Temple and Schur bounds for Fe₄ as a sulfide-bridged chain

Sites 1, 4 are Fe²⁺ (s = 2); sites 2, 3 are Fe³⁺ (s = 5/2). H = Σ J Sᵢ·Sⱼ over 3 bonds (model values, cm⁻¹):
J = 200 on 2–3
J = 170 on 3–4
J = 150 on 1–2
Bound E(S), the lowest energy of total spin S, and find the ground state's spin.

Bounds are rounded outwards (lower ones down, upper ones up), and the squared elements w and the terms of Schur's sum are rounded up. Errors and differences come from the printed numbers.

With S(…) summing spins, H is H₀ = 200 S(2,4)·S₃ plus V = 150 S₁·S₂ − 30 S₃·S₄. If S(2,4) and S(2,3,4) have spins a and b, H₀ has Kambe's levels ε = −100 a(a+1) + 100 b(b+1) − 875. Piece by piece,
  150 S₁·S₂ ≥ −150×2×(5/2 + 1) = −1050
  −30 S₃·S₄ ≥ −30×(5/2)×2 = −150
So V ≥ −1050 − 150 = −1200.

By Weyl, a sector's nth level is at least its nth ε − 1200; ρ is this bound for n = 2. Its first Kambe state has ⟨H⟩ = η ≥ E, where each bond of V adds J × projection factors × the dot product of the groups it joins. V's squared elements w to other states follow from 6j symbols, and only nonzero ones are listed. Temple gives E ≥ η − Σw/(ρ − η) if η < ρ. The Schur complement gives E ≥ L if L < ρ and Σ w/(ε − 1200 − L) ≤ η − L.

S = 0, 5 multiplets: (a, b) = (9/2, 2) at ε = −2750, (7/2, 2) at −1850, (5/2, 2) at −1150, (3/2, 2) at −650, …
  η = −2750 + 150×(55/54)×(−6) − 30×(4/9)×(−55/4) = −10450/3, between −3483.34 and −3483.33, and ρ = −3050.
  To (7/2, 2) at −1850: w = (150 − 30)²×125/81 < 22223
  Temple: E ≥ −3483.34 − 22223/433.33 ≥ −3534.7.
  Schur: L = −3529.7 works, as 22223/479.7 ≤ 46.33 ≤ 46.36.

S = 1, 13 multiplets: (a, b) = (9/2, 2) at ε = −2750, (7/2, 1) at −2250, (9/2, 3) at −2150, (7/2, 2) at −1850, …
  η = −2750 + 150×(55/54)×(−5) − 30×(4/9)×(−55/4) = −29975/9, between −3330.56 and −3330.55, and ρ = −3450.
  To (7/2, 1) at −2250: w = 150²×5/4 = 28125
  To (9/2, 3) at −2150: w = 150²×1375/1458 < 21220
  To (7/2, 2) at −1850: w = (5×150 − 6×30)²×125/2916 < 13928
  To (7/2, 3) at −1250: w = 150²×10/729 < 308.7
  Temple fails, as η ≥ ρ.
  Schur: L = −3611.3 works, as 28125/161.3 + 21220/261.3 + 13928/561.3 + 308.7/1161.3 ≤ 174.37 + 81.21 + 24.82 + 0.27 = 280.67 ≤ 280.74.

S = 2, 18 multiplets: (a, b) = (9/2, 2) at ε = −2750, (7/2, 1) at −2250, (9/2, 3) at −2150, (7/2, 2) at −1850, …
  η = −2750 + 150×(55/54)×(−3) − 30×(4/9)×(−55/4) = −3025, and ρ = −3450.
  To (7/2, 1) at −2250: w = 150²×35/12 = 65625
  To (9/2, 3) at −2150: w = 150²×1375/567 < 54564
  To (7/2, 2) at −1850: w = (150 − 2×30)²×125/324 = 3125
  To (7/2, 3) at −1250: w = 150²×20/567 < 793.7
  Temple fails, as η ≥ ρ.
  Schur: L = −3619.9 works, as 65625/169.9 + 54564/269.9 + 3125/569.9 + 793.7/1169.9 ≤ 386.26 + 202.17 + 5.49 + 0.68 = 594.6 ≤ 594.9.

S = 3, 20 multiplets: (a, b) = (9/2, 2) at ε = −2750, (7/2, 1) at −2250, (9/2, 3) at −2150, (7/2, 2) at −1850, …
  η = −2750 + 0 − 30×(4/9)×(−55/4) = −7700/3, between −2566.67 and −2566.66, and ρ = −3450.
  To (7/2, 1) at −2250: w = 150²×10/3 = 75000
  To (9/2, 3) at −2150: w = 150²×1375/378 < 81846
  To (7/2, 2) at −1850: w = 30²×125/81 < 1389
  To (7/2, 3) at −1250: w = 150²×10/189 < 1191
  Temple fails, as η ≥ ρ.
  Schur: L = −3569.7 works, as 75000/119.7 + 81846/219.7 + 1389/519.7 + 1191/1119.7 ≤ 626.57 + 372.54 + 2.68 + 1.07 = 1002.86 ≤ 1003.03.

Diagonalization certifies −3502.4919 ≤ E(0) ≤ −3502.4918. Errors from that upper end, relative to η − E ≈ −3483.33 + 3502.4918 = 19.1618, with Schur and Ritz keeping the lowest Kambe states exactly:
  Weyl: ≥ −3950 (2335%)
  Temple: ≥ −3534.7 (168%)
  1 state: ≥ −3529.7 (142%), ≤ −3483.33 (100%)
  2 states: ≥ −3502.95 (2.4%), ≤ −3501.94 (2.9%)
  3 states: ≥ −3502.5002 (0.044%), ≤ −3502.479 (0.067%)
Second-order perturbation theory, −3483.33 − 22223/900 ≈ −3508.0, is too low by 29% of η − E.

For other spins Weyl gives E(4) ≥ −3950 from (9/2, 2), E(5) ≥ −3350 from (9/2, 3), E(6) ≥ −2550 from (9/2, 4), and no less for the rest. Schur improves that to E(4) ≥ −3405.2. That leaves S = 0, 1, 2 and 3 open. With every sector diagonalized, E(0) ≤ −3502.4918 and any other spin has E ≥ −3410.48, so 0 is lowest, by at least 92.0118 cm⁻¹.